Heat-bath dynamics of an Ising chain with a three-spin coupling

Each site of an infinite chain has a spin + or −. A configuration's weight has a factor 2 for each triple of consecutive spins whose product is +, 2 for each pair of equal neighbours and 2 for each + spin. At rate 1 each site is redrawn given all the others. Bound the generator's gap Δ in equilibrium.

All bounds are rounded outwards (lower ones down, upper ones up), and net rates are rounded down. The percentage width comes from the printed bounds.

Minus the generator is H = Σhᵢ, with projectors hᵢ = 1 − (conditional average over site i). In each context, with a dot for that site, the odds of +:− are
64:1 in ++·++
16:1 in ++·+− −+·++
1:1 in ++·−+ +−·++ +−·−− −+·−− −−·+− −−·−+
4:1 in ++·−− −+·+− −−·++ −−·−−
1:4 in +−·+− +−·−+ −+·−+

Path coupling gives Δ ≥ κ if a one-site difference between two copies always heals faster, by κ, than it spreads. It spreads to a neighbour at the difference of that neighbour's two flip rates. The worst contexts, one for each net rate:
context | healing rate | spreading rates at offsets −2,−1,1,2 | net
+−++·+−+− | 1 | 3/10, 63/85, 3/10, 12/85 | −41/85
++++·++−+ | 1 | 48/1105, 63/130, 63/85, 3/10 | −37/65
+−++·+−−+ | 1 | 3/10, 63/85, 3/10, 3/10 | −109/170
+−++·+++− | 1 | 3/10, 63/85, 63/130, 12/85 | −0.667
+−++·++−+ | 1 | 3/10, 63/85, 63/85, 3/10 | −92/85
So it fails.

H² is H plus anticommutators, and only nearby ones can be negative. They obey {hᵢ,hⱼ} ≥ −c(hᵢ + hⱼ), with c the largest canonical correlation below 1 between the two sites, given the rest. The leading cases at each distance, one for each nonzero value:
context | joint weights | c²
++··++ | [[64,1], [1,1]] | 63²/(65·2·65·2) = 3969/16900
++··+− | [[64,4], [1,4]] | 252²/(68·5·65·8) = 3969/11050
++··−+ | [[16,16], [1,4]] | 48²/(32·5·17·20) = 18/425
+−··+− | [[4,1], [4,4]] | 12²/(5·8·8·5) = 9/100
−+··+− | [[16,1], [1,4]] | 63²/(17·5·17·5) = 3969/7225
++·+·++ | [[1024,16], [16,1]] | 768²/(1040·17·1040·17) = 0.00189
++·+·+− | [[256,16], [4,1]] | 192²/(272·5·260·17) = 0.00613
++·+·−+ | [[64,64], [1,4]] | 192²/(128·5·65·68) = 72/5525
++·−·++ | [[4,4], [4,1]] | 12²/(8·5·8·5) = 9/100
+−·+·+− | [[16,1], [16,4]] | 48²/(17·20·32·5) = 18/425
−+·+·+− | [[64,4], [4,1]] | 48²/(68·5·68·5) = 0.0199
So c ≤ 63/85 and 0.3 at distances 1 and 2: H² ≥ (1 − 2Σc)H has coefficient −92/85 and fails.

The transfer matrix on ++, +−, −+, −− is [[8,1,0,0], [0,0,2,4], [4,2,0,0], [0,0,4,2]]. From x⁴ − 10x³ + 12x² + 144 = 0 its top eigenvalue is 8.303, with left vector (1, 0.1387, 0.07581, 0.08802) and right (1, 0.3032, 0.5548, 0.3521). Unrounded, these give P(+++) = 0.864, P(++−) = 0.0328, P(+−+) = 0.0166, P(+−−) = 0.0211, P(−++) = 0.0328, P(−+−) = 0.00497, P(−−+) = 0.0211, P(−−−) = 0.00669, which add up to 1 before rounding.

Upper bounds. A test function Σₓe^(ikx)uₓ gives Δ ≤ f/S, its Dirichlet form over its variance, per site. Below, [w] is 1 where the string w occurs and 0 elsewhere. For u = [++] at k = 0, f sums probability × rate × |change|² over one direction of each move that contributes: ++(−→+)++ 0.01253 × 64/65 × 4; ++(−→+)+− 0.001900 × 16/17 × 4; ++(−→+)−+ 0.01391 × 1/2 × 1; ++(−→+)−− 0.004412 × 4/5 × 1; −+(−→+)++ 0.001900 × 16/17 × 4; −+(−→+)+− 0.0002881 × 4/5 × 4; −+(−→+)−+ 0.002108 × 1/5 × 1; −+(−→+)−− 0.0006690 × 1/2 × 1; +−(−→+)++ 0.01391 × 1/2 × 1; +−(−→+)+− 0.002108 × 1/5 × 1; −−(−→+)++ 0.004412 × 4/5 × 1; −−(−→+)+− 0.0006690 × 1/2 × 1. S is the Fourier sum of the covariances at all distances, and both come from unrounded values. The best few distinct bounds from each length of string, with k the best multiple of π/2 or π/3 for each u:
u | mean | covariance at distance 0, 1, … | k | S | f | Δ ≤
spin | 0.869 | 0.245, 0.0940, 0.0295 | 0 | 0.549 | 0.164 | 0.299
[++] | 0.897 | 0.0926, 0.0598, 0.0283 | 0 | 0.307 | 0.0871 | 0.284
[+−] | 0.0377 | 0.0363, −0.00142, 0.000766 | 0 | 0.03829 | 0.01845 | 0.482
[+++] | 0.864 | 0.117, 0.0859, 0.0555 | 0 | 0.4880 | 0.1466 | 0.301
[++−] | 0.0328 | 0.0317, −0.00107, −0.00107 | 0 | 0.02545 | 0.01408 | 0.554
[++++] | 0.832 | 0.139, 0.109, 0.0798, 0.0515 | 0 | 0.7015 | 0.2253 | 0.322
Optimizing u on 3, 4, 5, 7, 9 sites (4, 8, 16, 64, 256 parameters, 0.5 s) gives Δ ≤ 0.2760, 0.2753, 0.2750, 0.2749, 0.2749 at k = 0.

Lower bounds. Let εₘ be the least nonzero level of m consecutive terms with the worst fixed boundary. Terms more than 2 apart commute, so their products are ≥ 0, and ‖h‖ ≤ 1. Squaring the block and adding its translates, as Knabe did, then gives Δ ≥ (mεₘ − 2²)/(m − 2), which no length below makes positive. A semidefinite program also finds a γ for which H² − γH splits into positive m-term pieces and positive distant products, so Δ ≥ γ.
m | largest matrix | εₘ ≥ | that boundary | unknowns in the program | γ | seconds
3 | 8 | 0.3003 | −+…+− | 96 | 0.207 | 0.06
4 | 16 | 0.2950 | −+…+− | 448 | 0.259 | 0.1
5 | 32 | 0.2789 | −+…+− | 1920 | 0.2696 | 2
6 | 64 | 0.2809 | −+…+− | 7936 | 0.2730 | 100
7 | 128 | 0.2803 | −+…+− | – | not run | 0.2
8 | 256 | 0.2789 | −+…+− | – | not run | 0.9

So 0.2730 ≤ Δ ≤ 0.2749, a width of 0.69% of the upper bound.